Particular solutions in a convex quadrilateral

The vertices are A(0, 0), B(3, 1), C(3, 3) and D(0, 2), anticlockwise. Enclose the lowest eigenvalues of the continuum −∇² with hard walls.

Bounds are rounded outwards (lower ones down, upper ones up), and the relative error ε is rounded up.

In polar coordinates about a corner, with θ = 0 on the next side and continuous across the polygon, write [ν] = J_ν(1.94r) sin νθ. If ν is a multiple of 180°/angle, this vanishes on both adjacent sides. The sum u of the terms below solves −∇²u = 1.94²u exactly, and is fitted to be small on the walls. Every fit starts from an accurate finite-element estimate of the level.

corner | angle | terms | r, θ at (1.6, 1.6) | value there
A | 71.57° | −0.04[2.515] − 5.06[5.030] − 5.03[7.546] | 2.263, 26.6° | −0.6354
B | 108.43° | 1.08[1.660] − 2.73[3.320] + 5.8[4.980] + 0.07[6.640] | 1.523, 66.8° | 0.8209
C | 71.57° | −0.04[2.515] − 5.06[5.030] − 5.03[7.546] | 1.980, 26.6° | −0.4132
D | 108.43° | 1.08[1.660] − 2.73[3.320] + 5.8[4.980] + 0.07[6.640] | 1.649, 76.0° | 1.2349

side | u at its midpoint, corner by corner | proved bound on its size along the side
AB | 0.9389 − 0.9387 = 0.0002 | 0.0082
BC | −2.5027 + 2.5011 = −0.0016 | 0.0069
CD | 0.9389 − 0.9387 = 0.0002 | 0.0082
DA | 2.5011 − 2.5027 = −0.0016 | 0.0069

On the disc of radius 0.85 about (1.6, 1.6), the angular mean of u is 1.007 J₀(1.94r), whose square integrates to 1.007²π×0.85²(J₀² + J₁²), with J₀ = 0.427 and J₁ = 0.574 at the rim. So ‖u‖ ≥ 1.08. Then ε = (wall maximum)√area/‖u‖ ≤ 0.0082√6/1.08 ≤ 0.019, and Moler–Payne puts a level between 1.94²/(1 ± ε), in [3.69, 3.84]. It is λ₁, since finite elements prove λ₂ ≥ 6.78. Longer sums, with the wavenumber refitted, give:

terms | relative error ε | lower | upper | time
16 | 0.019 | 3.70 | 3.85 | 90 ms
24 | 0.0015 | 3.767 | 3.779 | 0.2 s
32 | 6.2×10⁻⁶ | 3.773233 | 3.773281 | 0.1 s
40 | 2.2×10⁻⁷ | 3.7732560 | 3.7732578 | 0.2 s

With one corner left out and all 32 terms placed at the others, ε is 0.0033 without B (ν = 1.660), 0.0033 without D (ν = 1.660), 0.0017 without A (ν = 2.515) and 0.0017 without C (ν = 2.515).

Higher levels are enclosed in the same way, and numbered by finite-element bounds on their neighbours.

level | the one before ≤ | the next ≥ | ε, 40 terms | enclosure
2 | 3.78 | 11.5 | 5.6×10⁻⁷ | 6.8236166 to 6.8236244
3 | 6.83 | 11.8 | 5.0×10⁻⁶ | 11.65753 to 11.65766
4 | 11.7 | 15.1 | 5.1×10⁻⁶ | 12.02346 to 12.02360